CH₂⁷⁺ as an unsymmetric line, lowest π state: a lower bound from the local energy of a combination of Slater functions

An electron moves around these fixed nuclei, with positions (x, y, z) in bohr:
  1: charge 6 at (0, 0, 0.001)
  2: charge 1 at (0, 0, 0.701)
  3: charge 1 at (0, 0, −0.979)
E is the lowest level that is odd in x. In atomic units, without the constant repulsion between the nuclei, H = −∇²/2 + V, where V is the sum over the nuclei of −(charge)/(distance from the nucleus). The lowest such state is χ = x times a positive function, as it has no nodes beyond those that its symmetry forces. Since ∇²χ = 0, ∇²(χf) = χΔf, where Δf = ∇²f + 2∇χ·∇f/χ.
A variational calculation with many Gaussians gives E ≈ −6.446 (computed). The task is to prove a lower bound without a basis set.

Terms that are alike share a coefficient, and are written as sums:
  Σ is over all the nuclei
  Σ_A is over nucleus 1
  Σ_B is over nucleus 2
  Σ_C is over nucleus 3
  Σ_K is over the pair (1, 2), 0.70 apart
  Σ_L is over the pair (1, 3), 0.98 apart
  Σ_M is over the pair (2, 3), 1.7 apart
Inside a sum, a is the electron's distance from the first nucleus and b from the second. So |∇a| = 1 and Δa = 4/a, and c = ∇a·∇b is the cosine of the angle between the directions to the two nuclei. Also r² = x² + y² + z².

For a positive function P, which may have cusps but no kink across a surface, the local energy of φ = χP is
  W = Hφ/φ = V − ΔP/(2P).
For any state ψ of this symmetry, integration by parts gives ⟨ψ|H − W|ψ⟩ = ∫|∇ψ − ψ∇φ/φ|²/2 ≥ 0, so E ≥ inf W (Barta's inequality). If P is a linear combination of fixed functions, W ≥ a given bound is one linear constraint on the coefficients for each point, so the best bound comes from linear programs, and needs no integrals. Only a few constraints are active. Adding a multiple of f to P changes W at the rate ((V − W)f − Δf/2)/P. The sum of these rates, weighted by the active constraints' Lagrange multipliers, is the rate at which the best bound starts to change, so it gives the coefficient's sign. The exception is an f that outgrows P far away, as a negative coefficient would then make P negative. Limits are for ε → 0⁺. Where W diverges, the constraint is that its leading coefficient is not negative, and the rates are those of that coefficient. The rates use the printed coefficients. Multipliers and optimized values are only computed. The multipliers add up to 1, apart from those where W diverges, and negligible ones are left out. “Proved” means that P > 0 and W ≥ the bound were verified for all configurations by interval arithmetic on boxes, with 1/r as a coordinate far away, and with each pole bounded through its coefficient. Proved bounds are rounded down, and the gaps and their percentages come from the bounds and E as printed.

Far away, W tends to −k²/2 if P falls off as exp(−kr), so the bound can only approach E if k ≤ √(−2E) ≈ 3.59. Start with equal orbitals on all the nuclei, P = Σ(exp(−3.3a)). At a nucleus, W has a pole with coefficient 6.6/P minus the charge. For one nucleus of each kind:
  nucleus 1: P ≈ 1.139, coefficient −0.205
  nucleus 2: P ≈ 1.103, coefficient 4.984
  nucleus 3: P ≈ 1.043, coefficient 5.328
A negative pole leaves W unbounded below, so this gives no bound.

Each new term comes from a scan of simple ones, with exponents and constants sized from the variational calculation. Every candidate in turn is added, with all the coefficients roughly optimized, and is set aside if that fails or makes them very large. One of the rest is picked by how close its bound comes to the computed E, with a penalty for a long formula. The other candidates shown are sampled afterwards, favouring those that gain, but leaving out any that beat it or nearly tie. Pairs of the candidates shown are tried too, though some may be skipped. A pair is kept only if it looks clearly better than those tried that include the term picked and have no tiny coefficient. The search also tries dropping a term that it added earlier. These tries are reported only when they are adopted.

Round 1. About 110 candidates are tried for a term βf, including these:
  f = Σ_L(exp(−3.3a)/(2 + b)), Δf = Σ_L((−13.2/(a(2 + b)) + 10.89/(2 + b) − 4/(b(2 + b)²) + 6.6c/(2 + b)² + 2/(2 + b)³) exp(−3.3a)).
  f = Σ_K(exp(−5a − 5b)), Δf = Σ_K((−20/a − 20/b + 50 + 50c) exp(−5a − 5b)).
  f = z² exp(−3.3√(1 + r²))/(1 + r²), Δf = (2/(1 + r²) − 29.7z²/((1 + r²)√(1 + r²)) − 18z²/(1 + r²)² + 10.89r²z²/(1 + r²)² + 16.5r²z²/((1 + r²)²√(1 + r²)) + 8r²z²/(1 + r²)³) exp(−3.3√(1 + r²)).
  f = Σ_A(exp(−6a)), Δf = Σ_A((36 − 24/a) exp(−6a)).
  f = z² exp(−3.3√(0.5 + r²))/(0.5 + r²), Δf = (2/(0.5 + r²) − 29.7z²/((0.5 + r²)√(0.5 + r²)) − 18z²/(0.5 + r²)² + 10.89r²z²/(0.5 + r²)² + 16.5r²z²/((0.5 + r²)²√(0.5 + r²)) + 8r²z²/(0.5 + r²)³) exp(−3.3√(0.5 + r²)).
With all the coefficients optimized again:
  f | best β | bound
  Σ_L(exp(−3.3a)/(2 + b)) | 21 | −7.9
  Σ_K(exp(−5a − 5b)) | 3.3 | −10.1
  z² exp(−3.3√(1 + r²))/(1 + r²) | no bound
  Σ_A(exp(−6a)) | 1.4 | −8.3
  z² exp(−3.3√(0.5 + r²))/(0.5 + r²) | no bound
Keep Σ_L(exp(−3.3a)/(2 + b)), so that P = Σ(exp(−3.3a)) + β Σ_L(exp(−3.3a)/(2 + b)).
With β = 20, E ≥ −7.89 is proved, which leaves a gap of 1.4 to the computed E.
At the optimum, the active constraint is:
  (1) (0, 0, 0.34), 0.34 from nucleus 1: multiplier 1

Round 2. About 100 candidates are tried for a term γf, including these:
  f = Σ_C(exp(−3.3a)/(2 + a)), Δf = Σ_C((−13.2/(a(2 + a)) + 10.89/(2 + a) − 4/(a(2 + a)²) + 6.6/(2 + a)² + 2/(2 + a)³) exp(−3.3a)).
  f = Σ_A(a² exp(−3.3a)), Δf = Σ_A((10 − 26.4a + 10.89a²) exp(−3.3a)). It outgrows P far away, so γ ≥ 0.
  f = Σ_K(exp(−1.65a − 1.65b)), Δf = Σ_K((−6.6/a − 6.6/b + 5.445(1 + c)) exp(−1.65a − 1.65b)).
  f = Σ_K(exp(−5a − 5b)).
  f = Σ_M((a + b) exp(−1.65a − 1.65b)), Δf = Σ_M((4/a − 6.6(a + b)/a + 4/b − 6.6(a + b)/b − 6.6(1 + c) + 5.445(1 + c)(a + b)) exp(−1.65a − 1.65b)). It outgrows P far away, so γ ≥ 0.
  f = Σ_C(a exp(−6a)), Δf = Σ_C((4/a − 36 + 36a) exp(−6a)).
  f = Σ_K((a − b) exp(−3.3a)), Δf = Σ_K((4/a − 13.2(a − b)/a − 4/b + 6.6(c − 1) + 10.89(a − b)) exp(−3.3a)).
With all the coefficients optimized again:
  f | rate at (1) | best γ | bound
  Σ_C(exp(−3.3a)/(2 + a)) | −0.021 | −1.7 | −7.85
  Σ_A(a² exp(−3.3a)) | −0.34 | no gain (meaning under about 1% of what is left to gain)
  Σ_K(exp(−1.65a − 1.65b)) | 0.67 | 44 | −6.75
  Σ_K(exp(−5a − 5b)) | 0.51 | 5.3 | −7.30
  Σ_M((a + b) exp(−1.65a − 1.65b)) | −0.24 | no gain
  Σ_C(a exp(−6a)) | −0.0035 | −5.7 | −7.87
  Σ_K((a − b) exp(−3.3a)) | 0.78 | 5.0 | −6.73
Keep Σ_K((a − b) exp(−3.3a)), so that P = Σ(exp(−3.3a)) + β Σ_L(exp(−3.3a)/(2 + b)) + γ Σ_K((a − b) exp(−3.3a)).
With γ = 5 and β = 62, E ≥ −6.73 is proved, which leaves a gap of 0.28.
At the optimum, the active constraints are:
  (1) (1.2, 0, −0.4), 1.3 from nuclei 1 and 3: multiplier 0.85
  (2) (0.7, 0, 0.3), 0.76 from nucleus 1: multiplier 0.15

Round 3. About 100 candidates are tried for a term δf, including these:
  f = Σ_K((b² − a²) exp(−6b)), Δf = Σ_K((24a²/b − 48b − 36a² + 24ac + 36b²) exp(−6b)).
  f = Σ_L(exp(−3a − 3b)), Δf = Σ_L((−12/a − 12/b + 18 + 18c) exp(−3a − 3b)).
  f = Σ_K(exp(−1.65a − 1.65b)).
  f = Σ_L(exp(−3.3a − 1.65b)), Δf = Σ_L((−13.2/a − 6.6/b + 2.7225(5 + 4c)) exp(−3.3a − 1.65b)).
  f = Σ_L(ab exp(−1.65a − 1.65b)), Δf = Σ_L((4a/b + 4b/a − 3.3a(3 + c) − 3.3b(3 + c) + 2c + 5.445ab(1 + c)) exp(−1.65a − 1.65b)). It outgrows P far away, so δ ≥ 0.
  f = Σ_L(exp(−1.65a − 3.3b)), Δf = Σ_L((−6.6/a − 13.2/b + 2.7225(5 + 4c)) exp(−1.65a − 3.3b)).
  f = Σ_K((a + b)² exp(−1.65a − 1.65b)), Δf = Σ_K((8(a + b)/a − 6.6(a + b)²/a + 8(a + b)/b − 6.6(a + b)²/b + 4(1 + c) − 13.2(1 + c)(a + b) + 5.445(1 + c)(a + b)²) exp(−1.65a − 1.65b)). It outgrows P far away, so δ ≥ 0.
With all the coefficients optimized again:
  f | rates at (1), (2) | weighted sum | best δ | bound
  Σ_K((b² − a²) exp(−6b)) | −0.00095, 0.018 | 0.0019 | no gain
  Σ_L(exp(−3a − 3b)) | −0.0079, −0.0058 | −0.0076 | −9.3 | −6.678
  Σ_K(exp(−1.65a − 1.65b)) | 0.0013, 0.046 | 0.0080 | 7.9 | −6.709
  Σ_L(exp(−3.3a − 1.65b)) | −0.014, −0.015 | −0.014 | −12 | −6.602
  Σ_L(ab exp(−1.65a − 1.65b)) | 0.21, −0.0099 | 0.18 | 0.11 | −6.718
  Σ_L(exp(−1.65a − 3.3b)) | −0.013, −0.0077 | −0.012 | −4.0 | −6.686
  Σ_K((a + b)² exp(−1.65a − 1.65b)) | 0.49, −0.010 | 0.42 | 0.043 | −6.719
Keep Σ_L(exp(−3.3a − 1.65b)), so that P = Σ(exp(−3.3a)) + β Σ_L(exp(−3.3a)/(2 + b)) + γ Σ_K((a − b) exp(−3.3a)) + δ Σ_L(exp(−3.3a − 1.65b)).
With δ = −12, γ = 5.7 and β = 77.2, E ≥ −6.605 is proved, which leaves a gap of 0.16.
At the optimum, the active constraints are:
  (1) (0.7, 0, 0.4), 0.76 from nucleus 2: multiplier 0.96
  (2) (0, 0, −0.6), 0.38 from nucleus 3: multiplier 0.04
  (3) (ε, 0, 0.001), on nucleus 1: the coefficient of 1/ε in W, multiplier 0.47

Round 4. So far k = 3.3. Try other values in P = Σ(exp(−ka)) + β Σ_L(exp(−ka)/(2 + b)) + γ Σ_K((a − b) exp(−ka)) + δ Σ_L(exp(−ka − 0.5kb)), optimizing the coefficients for each:
  k = 2.5: −13.131
  k = 2.8: set aside (meaning that the optimization failed, or made a coefficient far larger)
  k = 3.1: set aside
  k = 3.3: −6.602
  k = 3.5: −6.972
So k stays at 3.3.

Round 5. About 100 candidates are tried for a term ηf, including these:
  f = Σ_A(a exp(−6a)), Δf = Σ_A((4/a − 36 + 36a) exp(−6a)).
  f = Σ_K((a − b)² exp(−1.65a − 1.65b)), Δf = Σ_K((8(a − b)/a − 6.6(a − b)²/a − 8(a − b)/b − 6.6(a − b)²/b + 4(1 − c) + 5.445(1 + c)(a − b)²) exp(−1.65a − 1.65b)).
  f = Σ_C(a exp(−6a)).
  f = z exp(−3.3√(0.5 + r²))/(0.5 + r²), Δf = (−23.1z/((0.5 + r²)√(0.5 + r²)) − 14z/(0.5 + r²)² + 10.89r²z/(0.5 + r²)² + 16.5r²z/((0.5 + r²)²√(0.5 + r²)) + 8r²z/(0.5 + r²)³) exp(−3.3√(0.5 + r²)).
  f = Σ_C(a² exp(−10a)), Δf = Σ_C((10 − 80a + 100a²) exp(−10a)).
With all the coefficients optimized again:
  f | rates at (1), (2), (3) | weighted sum | best η | bound
  Σ_A(a exp(−6a)) | −0.0061, −0.0018, −0.097 | −0.052 | −9.8 | −6.537
  Σ_K((a − b)² exp(−1.65a − 1.65b)) | −0.036, 0.0055, 0.022 | −0.024 | −2.9 | −6.577
  Σ_C(a exp(−6a)) | −0.00088, 0.099, −0.00080 | 0.0027 | 2.3 | −6.599
  z exp(−3.3√(0.5 + r²))/(0.5 + r²) | 0.029, −0.055, −0.000056 | 0.026 | 0.62 | −6.588
  Σ_C(a² exp(−10a)) | −0.0000082, 0.013, −0.000015 | 0.00051 | 34 | −6.595
Keep Σ_A(a exp(−6a)), so that P = Σ(exp(−3.3a)) + β Σ_L(exp(−3.3a)/(2 + b)) + γ Σ_K((a − b) exp(−3.3a)) + δ Σ_L(exp(−3.3a − 1.65b)) + η Σ_A(a exp(−6a)).
With η = −10, δ = −15.5, γ = 9 and β = 106, E ≥ −6.54 is proved, which leaves a gap of 0.094.
At the optimum, the active constraints are:
  (1) (1.4, 0, −0.6), 1.5 from nuclei 1 and 3: multiplier 0.64
  (2) (0.5, 0, 0.1), 0.51 from nucleus 1: multiplier 0.31
  (3) (0, 0, −0.6), 0.38 from nucleus 3: multiplier 0.05

Round 6. About 100 candidates are tried for a term ζf, including these:
  f = Σ_B(a exp(−3.3a)), Δf = Σ_B((4/a − 19.8 + 10.89a) exp(−3.3a)). It outgrows P far away, so ζ ≥ 0.
  f = Σ_B(exp(−3.3a)), Δf = Σ_B((10.89 − 13.2/a) exp(−3.3a)).
  f = Σ_M(a exp(−3.3b)), Δf = Σ_M((4/a − 13.2a/b + 10.89a − 6.6c) exp(−3.3b)). It outgrows P far away, so ζ ≥ 0.
  f = Σ_M(exp(−1.65a − 1.65b)), Δf = Σ_M((−6.6/a − 6.6/b + 5.445(1 + c)) exp(−1.65a − 1.65b)).
  f = Σ_C(exp(−10a)), Δf = Σ_C((100 − 40/a) exp(−10a)).
With all the coefficients optimized again:
  f | rates at (1), (2), (3) | weighted sum | best ζ | bound
  Σ_B(a exp(−3.3a)) | 0.011, −0.038, −0.024 | −0.0059 | no gain
  Σ_B(exp(−3.3a)) | −0.0060, −0.062, −0.022 | −0.024 | −0.56 | −6.525
  Σ_M(a exp(−3.3b)) | 0.074, −0.036, 0.12 | 0.042 | 0.65 | −6.528
  Σ_M(exp(−1.65a − 1.65b)) | 0.026, −0.014, 0.062 | 0.015 | 7.7 | −6.493
  Σ_C(exp(−10a)) | −0.000095, −0.000052, −0.021 | −0.0011 | no gain
Keep Σ_M(exp(−1.65a − 1.65b)), so that P = Σ(exp(−3.3a)) + β Σ_L(exp(−3.3a)/(2 + b)) + γ Σ_K((a − b) exp(−3.3a)) + δ Σ_L(exp(−3.3a − 1.65b)) + η Σ_A(a exp(−6a)) + ζ Σ_M(exp(−1.65a − 1.65b)).
With ζ = 8, η = −9, δ = −34, γ = 20.7 and β = 232.2, E ≥ −6.494 is proved, which leaves a gap of 0.048.

In all, P = Σ(exp(−3.3a)) + 232.2 Σ_L(exp(−3.3a)/(2 + b)) + 20.7 Σ_K((a − b) exp(−3.3a)) − 34 Σ_L(exp(−3.3a − 1.65b)) − 9 Σ_A(a exp(−6a)) + 8 Σ_M(exp(−1.65a − 1.65b))
gives E ≥ −6.494. The gap is 0.74% of the binding energy, −E.